Temple's inequality for a Hulthén potential with exponential terms

A particle in three dimensions has H = −∇² + V with V = −10/(e^r − 1) − 6e^(−r) − 6e^(−2r) (ħ²/2m = 1). E₀ is its lowest energy. Enclose E₀ from the mean and variance of H in simple states, with a proved bound on the next level.

Bounds are rounded outwards (lower ones down, upper ones up), and energy variances are rounded up. Gaps and percentages come from the rounded numbers as printed.

The ground state has no node, so work among s states. On u = rψ, with u(0) = 0, H acts as −u″ + Vu. Put z = 1 − e^(−r) ∈ (0, 1), so that z′ = 1 − z and V = −10/z − 2 + 18z − 6z².

Let E₁ be the bottom of the rest of the spectrum in this sector. The Hulthén potential V₀ = −13/z has levels eₙ = −(13 + (n + 1)²)²/(2n + 2)² while (n + 1)² < 13, and a continuum from −13. Since
  z(V − V₀ − 23/2) = 3 − 27z/2 + 18z² − 6z³ = (z − 1/2)²(12 − 6z) ≥ 0
min–max gives E₁ ≥ −289/16 + 23/2 = −105/16.

If E₁ ≥ ρ, then (H − E₀)(H − ρ) ≥ 0, so a state of mean energy η < ρ and variance σ² gives Temple's bounds η − σ²/(ρ − η) ≤ E₀ ≤ η. Take ρ = −105/16.

For u = φ = z e^(−14r/3), (H + 307/9)u = (1/(3z) + 18z − 6z²)φ. Averaging over the normalized φ², ⟨zⁿ⁺¹⟩/⟨zⁿ⟩ = 3(n + 3)/(3n + 37), so ⟨1/z²⟩ = 527/9, ⟨1/z⟩ = 17/3, ⟨z⟩ = 9/37, ⟨z²⟩ = 27/370, ⟨z³⟩ = 81/3182 and ⟨z⁴⟩ = 729/73186. Then
  (u, (H + 307/9)u) = ⟨1/(3z) + 18z − 6z²⟩ = 17/9 + 162/37 − 81/185 = 9706/1665
  ‖(H + 307/9)u‖² = ⟨1/(9z²) + 12 − 4z + 324z² − 216z³ + 36z⁴⟩ = 527/81 + 12 − 36/37 + 4374/185 − 8748/1591 + 13122/36593 = 335681/9315
so η = −307/9 + 9706/1665 = −47089/1665 and σ² = 335681/9315 − (9706/1665)² < 2.06. Thus E₀ ≥ −47089/1665 − 2.06/(−105/16 + 47089/1665) > −28.377.

So −28.377 ≤ E₀ ≤ −28.281, a gap of 0.34% of the binding energy. Numerically (uncertified) E₀ ≈ −28.3092. On the same scale the lower bound misses it by 0.24%, and the upper by 0.10%. With the numerical E₁ ≈ −5.294 for ρ, this state would give about −28.3713 (uncertified).